Effective mass along ∇x from the ground state's density, in a base-centred monoclinic lattice with space group C2/m

In the infinite continuum, H = −∇² + (∇²√ρ)/√ρ has ground state √ρ, where

ρ = 1 − 0.5 C₁ − 0.35 C₂
C₁ = cos z
C₂ = cos x cos y

The coordinates are the phases of the reciprocal basis vectors, in which ∇² = ∂x² + 0.5∂x∂z + 1.25∂y² + 1.5∂z². For small k along ∇x the lowest band is φ|k|². Bound φ = m/m*, which is also a mean-field condensate's superfluid fraction at this density.

Bounds are rounded outwards (lower ones down, upper ones up). Percentages come from the printed numbers.

For periodic u, the state √ρ exp(iκ(x + u)) has energy κ²J, where J = ⟨ρ|∇(x + u)|²⟩ is a mean over the cell. The best u is exact to order κ², so φ = min J. Term by term, 0.15 ≤ ρ ≤ 1.85, so φ ≥ 0.15. By Cauchy–Schwarz, any conserved current also gives a lower bound. A uniform one gives φ ≥ 1/⟨1/ρ⟩ ≥ 0.80. At fixed x, ρ averages to 1, so no u(x) improves on φ ≤ 1.

Any u has a residual r = ∇·ρ∇(x + u), and correcting it would lower J by exactly ⟨r (−∇·ρ∇)⁻¹ r⟩. Replacing ρ there by its extremes puts the minimum between J − R/0.15 and J − R/1.85, where R = ⟨r (−∇²)⁻¹ r⟩. These seven waves are needed, with −∇²f = tf:

wave | t | mean square
f₁ = sin z | 1.5 | 1/2
f₂ = sin x cos y | 2.25 | 1/4
f₃ = sin(x − z) cos y | 3.25 | 1/4
f₄ = sin 2x | 4 | 1/2
f₅ = sin(x + z) cos y | 4.25 | 1/4
f₆ = sin 2z | 6 | 1/2
f₇ = sin 2x cos 2y | 9 | 1/4

∇x·∇C₁ = −0.25 f₁ and ∇x·∇C₂ = −f₂. So u = 0 has r = 0.125 f₁ + 0.35 f₂ and R = 0.125²×(1/2)/1.5 + 0.35²×(1/4)/2.25 ≈ 0.01882, giving 0.874 ≤ φ ≤ 0.990. Next vary u in f₁ and f₂.

−∇·(C₁∇f₁) = (3/2) f₆
−∇·(C₂∇f₁) = −(5/8) f₃ + (7/8) f₅
−∇·(C₁∇f₂) = f₃ + (5/4) f₅
−∇·(C₂∇f₂) = (1/2) f₄ + (9/8) f₇

With coefficients c₁ and c₂, J = 1 − 0.125 c₁ − 0.175 c₂ + 0.75 c₁² + 0.5625 c₂². Near its minimum, u = 0.08 f₁ + 0.16 f₂ has J ≈ 0.9812 and
r = 0.005 f₁ − 0.01 f₂ + 0.0625 f₃ + 0.028 f₄ + 0.1245 f₅ + 0.06 f₆ + 0.063 f₇.
Then R ≈ 0.00174 (its largest parts being 52% from f₅, 17% from f₃ and 17% from f₆), so 0.969 ≤ φ ≤ 0.981. The best u has the symmetry of ∇x·∇ρ, and all such waves up to a cutoff give:

symmetrized waves in u | J ≤ | φ ≥ | φ ≤ | width/(1 − φ) | time
2 with t ≤ 2.25 | 0.982 | 0.969 | 0.981 | 57% | 4 ms
5 with t ≤ 4.25 | 0.9799 | 0.9758 | 0.9795 | 18% | 1 ms
11 with t ≤ 8 | 0.9795 | 0.9776 | 0.9793 | 8.1% | 4 ms
25 with t ≤ 13.5 | 0.97905 | 0.97886 | 0.97904 | 0.86% | 1 ms
57 with t ≤ 24.5 | 0.979013 | 0.978982 | 0.979011 | 0.14% | 1 ms
127 with t ≤ 43.25 | 0.9790054 | 0.9790034 | 0.9790052 | 0.0086% | 3 ms
280 with t ≤ 76.25 | 0.97900488 | 0.97900476 | 0.97900487 | 0.00052% | 12 ms

So 1.02144537 ≤ m*/m ≤ 1.02144550. Second order in ρ − 1 gives 1 − 0.01882, which is provably too high, by about 10% of 1 − φ. Along ∇y, φ lies in [0.9809, 0.9810], so that direction is lighter. Along ∇z, φ lies in [0.8624, 0.8625], so that direction is heavier.

Changing the modulation gives:

ρ | second order | certified φ
1 − 0.25 C₁ − 0.175 C₂ | 0.9953 | [0.9951, 0.9952]
1 − 0.35 C₂ | 0.9864 | [0.9861, 0.9862]
1 − 0.5 C₁ | 0.9948 | [0.9944, 0.9945]